Bound states of a network with nine attractive vertices and one lead

The wires are AB, CD, DG, EG, EH, HI, IJ of length 1; AC, AH, BF, CE, DF, GK, JK of length 2. A half-infinite lead starts at F. A continuous ψ has the energy ∫ψ′² + Σαψ(vertex)², with α = −2 at A, B, C, D, E, F, I, J and K; α = 0 at G and H. Count the levels λ = −κ² below the continuum, and bound them.

Bounds on λ and κ are rounded outwards (lower ones down, upper ones up), and for the supersolution κ coth κℓ is rounded down and κ/sinh κℓ up. Percentages and factors come from the printed bounds, and are rounded up.

For given vertex values, named after the vertices, the least energy is approached with ψ linear on the wires and nearly constant on the leads:

−B²/2 + D²/2 + E²/2 − F² + 5G²/2 + 5H²/2 − J²/2 − K² − 2AB − AC − AH − BF − 2CD − CE − DF − 2DG − 2EG − 2EH − GK − 2HI − 2IJ − JK
= −(1/2)(B + 2A + F)² − (1/2)(F − 2A + D)² − (1/2)(J + 2I + K)² + 2(I − H/2 + K/2)² − (K + G/2 − H/2)² + 4(A − C/8 − D/4 − H/8)² − (1/16)(C + 18D + 8E + H)² + 21(D + 3E/7 − G/21 + H/21)² + (9/14)(E − 8G/9 − 13H/9)² + (79/36)(G − 37H/79)² + (30/79)H².

With five negative squares, there are exactly five negative levels.

Cutting every wire at its midpoint lowers all levels, and forcing ψ = 0 at a vertex's neighbours raises the lowest. Either way, each attractive vertex is left at the centre of a star, whose κ solves one equation.

vertex | cut star | pinned star
A, C | κ[tanh(κ/2) + 2 tanh(κ)] = 2, κ ≤ 1.005 | unbound: Σ1/ℓ = 2 ≥ 2
B, J | κ[tanh(κ/2) + tanh(κ)] = 2, κ ≤ 1.362 | κ[coth(κ) + coth(2κ)] = 2, κ ≥ 0.742
D, E | κ[2 tanh(κ/2) + tanh(κ)] = 2, κ ≤ 1.107 | unbound: Σ1/ℓ = 5/2 ≥ 2
F | κ[1 + 2 tanh(κ)] = 2, κ ≤ 0.843 | κ[1 + 2 coth(2κ)] = 2, κ ≥ 0.583
I | κ[2 tanh(κ/2)] = 2, κ ≤ 1.544 | unbound: Σ1/ℓ = 2 ≥ 2
K | κ[2 tanh(κ)] = 2, κ ≤ 1.2 | κ[2 coth(2κ)] = 2, κ ≥ 0.957

So −2.39 ≤ λ₁ ≤ −0.915.

For given vertex values, the least energy plus κ²∫ψ² is a quadratic form. Its matrix Q has the diagonal α + κ×(leads) + Σκ coth κℓ and the off-diagonals −κ/sinh κℓ. At κ = 1.28, (κ coth κℓ, κ/sinh κℓ) is (1.494, 0.772) for ℓ = 1; (1.295, 0.200) for ℓ = 2. Rounded down and applied to (5, 6, 3, 3, 10, 1, 5, 21, 104, 112, 40), Q gives

A: 2.084×5 − 0.772×6 − 0.200×(3 + 21) = 0.988
B: 0.789×6 − 0.772×5 − 0.200×1 = 0.674
C: 2.084×3 − 0.200×(5 + 10) − 0.772×3 = 0.936
D: 2.283×3 − 0.772×(3 + 5) − 0.200×1 = 0.473
E: 2.283×10 − 0.200×3 − 0.772×(5 + 21) = 2.158
F: 1.870×1 − 0.200×(6 + 3) = 0.07
G: 4.283×5 − 0.772×(3 + 10) − 0.200×40 = 3.379
H: 4.283×21 − 0.200×5 − 0.772×(10 + 104) = 0.935
I: 0.988×104 − 0.772×(21 + 112) = 0.076
J: 0.789×112 − 0.772×104 − 0.200×40 = 0.08
K: 0.590×40 − 0.200×(5 + 112) = 0.2

Such a positive vector with no negative row (a supersolution) makes Q positive semidefinite, so λ₁ ≥ −1.6384. In general Q has one negative pivot for each level below −κ². Take the pivots from A to K.

At κ = 1.278 they are 2.08, 0.500, 2.05, 1.99, 2.26, 1.76, 3.69, 3.96, 0.836, 0.073, 0.018, and at 1.277 the negative one is K's −0.014, so −1.6333 ≤ λ₁ ≤ −1.6307.
At κ = 1.096 they are 1.62, 0.075, 1.37, 1.37, 1.81, 0.209, 2.27, 0.192, −2.79, 0.739, 0.262, and at 1.095 the negative ones are H's −1.8 and J's −0.11, so −1.2013 ≤ λ₂ ≤ −1.1990.
At κ = 0.95 they are 1.27, −0.310, 1.33, 1.00, 1.46, 1.15, 2.08, 2.96, 0.316, −2.08, 0.0018, and at 0.949 the negative ones are B's −0.31, J's −2.1 and K's −0.00025, so −0.9025 ≤ λ₃ ≤ −0.9006.
At κ = 0.836 they are 1.02, −0.663, 1.04, 0.574, 1.10, 0.695, 0.143, −4.04, 0.643, −1.12, 0.018, and at 0.835 the negative ones are B's −0.67, H's −6.5, J's −1.3 and K's −0.021, so −0.6989 ≤ λ₄ ≤ −0.6972.
At κ = 0.597 they are 0.551, −1.78, 0.525, −0.745, 1.34, 0.057, 3.67, 0.141, −6.08, −0.020, 3.74, and at 0.596 the negative ones are B's −1.8, D's −0.75, H's −0.00031, J's −0.17 and K's −0.095, so −0.3565 ≤ λ₅ ≤ −0.3552.

Against those upper bounds, κ² of the deepest cut stars overstates the binding energies by at most 47%, 55%, a factor of 2.1, a factor of 2.1 and a factor of 3.5, and the supersolution, with κ set just above the numerical ground state's, overstates the first by at most 0.48%.

With R the inverse of the zero-energy form's matrix, changing one α by −1/Rᵥᵥ makes that form singular, and a level passes through zero.

vertex | α | Rᵥᵥ | the count becomes
A | −2 | 11/30 | 6 for α < −52/11 ≈ −4.73
B | −2 | 1/30 | 6 for α < −32
C | −2 | 19/6 | 6 for α < −44/19 ≈ −2.32
D | −2 | 13/6 | 6 for α < −32/13 ≈ −2.46
E | −2 | 331/30 | 6 for α < −692/331 ≈ −2.09
F | −2 | −11/30 | 4 for α ≥ 8/11 ≈ 0.727
G | 0 | 31/30 | 6 for α < −30/31 ≈ −0.968
H | 0 | 79/30 | 6 for α < −30/79 ≈ −0.380
I | −2 | 19/30 | 6 for α < −68/19 ≈ −3.58
J | −2 | 79/30 | 6 for α < −188/79 ≈ −2.38
K | −2 | −7/10 | 4 for α ≥ −4/7 ≈ −0.571